Necessary and sufficient conditions for the well (1 + 2r)/(1 + r)⁵ to bind

In the continuum in three dimensions, H = −∇² − g v(r) (ħ = 1, mass ½), with v(r) = (1 + 2r)/(1 + r)⁵. For angular momenta ℓ = 0, 1, 2, 3, 4, 5 and 12, bound the coupling at which the first bound state appears.

Bounds and their coefficients are rounded outwards (lower bounds down, sufficient couplings up). The table of lower bounds and the errors come from the printed numbers.

With t = ln r and λ = ℓ + ½, a sector binds exactly when some w(t), which stands for √r times the radial function, has ∫(w′² + λ²w²) dt < g∫q w² dt, where q = r²v. Hölder's inequality and the sharp Sobolev inequality on the line then require g^p I(p) ≥ C(2λ)^(2p−1), with I(p) = ∫q^p dt and C = p^p Γ(p)²/((p − 1)^(p−1) Γ(2p)) (Glaser–Martin–Grosse–Thirring). p = 1 is Bargmann's condition. Below, y = 1 + r.

I(1) = ∫₁^∞ [2/y³ − 3/y⁴ + 1/y⁵] dy = 1 − 1 + 1/4 = 1/4 = 0.25, so g ≥ 8λ
I(5/4) = ∫ r^(3/2) (1 + 2r)^(5/4)/(1 + r)^(25/4) dr ≈ 0.122585, so g ≥ 13.823λ^(6/5)
I(3/2) = ∫ r²(1 + 2r)^(3/2)/(1 + r)^(15/2) dr ≈ 0.0616026, so g ≥ 16.372λ^(4/3)
I(2) = ∫₁^∞ [4/y⁵ − 16/y⁶ + 25/y⁷ − 19/y⁸ + 7/y⁹ − 1/y¹⁰] dy = 1 − 16/5 + 25/6 − 19/7 + 7/8 − 1/9 = 41/2520 ≈ 0.0162698, so g ≥ 18.105λ^(3/2)
I(3) = ∫₁^∞ [8/y⁷ − 52/y⁸ + 146/y⁹ − 231/y¹⁰ + 225/y¹¹ − 138/y¹² + 52/y¹³ − 11/y¹⁴ + 1/y¹⁵] dy = 4/3 − 52/7 + 73/4 − 77/3 + 45/2 − 138/11 + 13/3 − 11/13 + 1/14 = 5/4004 ≈ 0.00124875, so g ≥ 17.931λ^(5/3)
I(4) = ∫₁^∞ [16/y⁹ − 144/y¹⁰ + 584/y¹¹ − 1408/y¹² + 2241/y¹³ − 2471/y¹⁴ + 1925/y¹⁵ − 1059/y¹⁶ + 403/y¹⁷ − 101/y¹⁸ + 15/y¹⁹ − 1/y²⁰] dy = 2 − 16 + 292/5 − 128 + 747/4 − 2471/13 + 275/2 − 353/5 + 403/16 − 101/17 + 5/6 − 1/19 = 103/1007760 ≈ 0.000102207, so g ≥ 17.065λ^(7/4)
I(6) = 3967/5293385370 ≈ 7.49426×10⁻⁷, so g ≥ 15.654λ^(11/6)
p → ∞ is Hardy's bound. q peaks at r ≈ 1.18, where dq/dr = −r(−2 − 3r + 4r²)/(1 + r)⁶ vanishes, and q ≤ 0.095023 gives g ≥ 10.523λ².

The resulting lower bounds on g are:
ℓ | p = 1 | 5/4 | 3/2 | 2 | 3 | 4 | 6 | ∞
0 | 4.00 | 6.01 | 6.497 | 6.40 | 5.64 | 5.07 | 4.39 | 2.63
1 | 12.0 | 22.4 | 28.1 | 33.2 | 35.244 | 34.69 | 32.9 | 23.6
2 | 20.0 | 41.5 | 55.5 | 71.5 | 82.5 | 84.82 | 83.98 | 65.7
3 | 28.0 | 62.1 | 87.0 | 118 | 144 | 152.8 | 155.62 | 128
4 | 36.0 | 84.0 | 121 | 172 | 219 | 237 | 246.70 | 213
5 | 44.0 | 106 | 158 | 233 | 307 | 337 | 356.4 | 318
12 | 100 | 286 | 474 | 800 | 1207 | 1418 | 1605 | 1644

As v never rises, the s wave also needs √g ∫√v dr ≥ π/2 (Calogero–Cohn), and ∫√v dr ≈ 1.21895 gives g ≥ 1.66. Martin's s-wave condition is g² ∫v dr ∫r²v dr ≥ 1. Here ∫v dr = 2/3 − 1/4 = 5/12 ≈ 0.416667 and ∫r²v dr = 2 − 5/2 + 4/3 − 1/4 = 7/12 ≈ 0.583333, so g ≥ 2.02.

Any trial w gives a sufficient coupling, the left side's integral over the right's. Calogero's has a kink at r = R, and the Sobolev optimizers are smooth.
ℓ = 0: √min(r/R, R/r) with R = 1.2 gives 1/0.12585, or 7.95. √sech(ln(r/1.2)) gives (3π/8)/0.179030, or 6.581.
ℓ = 1: min(r/R, R/r)^(3/2) with R = 1.2 gives 3/0.057870, or 51.9. sech²(3 ln(r/1.2)/4) gives (24/5)/0.1361594, or 35.2528.
ℓ = 2: min(r/R, R/r)^(5/2) with R = 1.2 gives 5/0.036614, or 136.6. sech³(5 ln(r/1.2)/6) gives (64/7)/0.107510, or 85.05.
ℓ = 3: min(r/R, R/r)^(7/2) with R = 1.2 gives 7/0.026609, or 264. sech⁵(7 ln(r/1.2)/10) gives (512/33)/0.0996453, or 155.704.
ℓ = 4: min(r/R, R/r)^(9/2) with R = 1.2 gives 9/0.020854, or 432. sech⁵(9 ln(r/1.2)/10) gives (1536/77)/0.0804242, or 248.04.
ℓ = 5: min(r/R, R/r)^(11/2) with R = 1.2 gives 11/0.017130, or 643. sech⁸(11 ln(r/1.2)/16) gives (32768/1105)/0.0822937, or 360.35.
ℓ = 12: min(r/R, R/r)^(25/2) with R = 1.2 gives 25/0.0075876, or 3295. sech⁸(25 ln(r/1.2)/16) gives (163840/2431)/0.0381701, or 1766.

A validated node count gives the true thresholds, and relative errors are measured from the middle of its interval. The table has them for the better upper bound and for the best finite p above. Its last columns share out the latter's loss, unless that is negligible, between the two inequalities, in the true state (uncertified).
ℓ | between | upper bound's error | p | its error | Hölder's share | Sobolev's
0 | 6.5483 and 6.5484 | 0.50% | 3/2 | 0.78% | 61% | 39%
1 | 35.24824 and 35.24825 | 0.013% | 3 | 0.012% | – | –
2 | 84.937 and 84.938 | 0.13% | 4 | 0.14% | 54% | 46%
3 | 155.6589 and 155.6590 | 0.029% | 6 | 0.025% | – | –
4 | 247.421 and 247.422 | 0.25% | 6 | 0.29% | 53% | 47%
5 | 360.228 and 360.229 | 0.034% | 6 | 1.1% | 53% | 47%
12 | 1739.1 and 1739.2 | 1.5% | 6 | 7.7% | 53% | 47%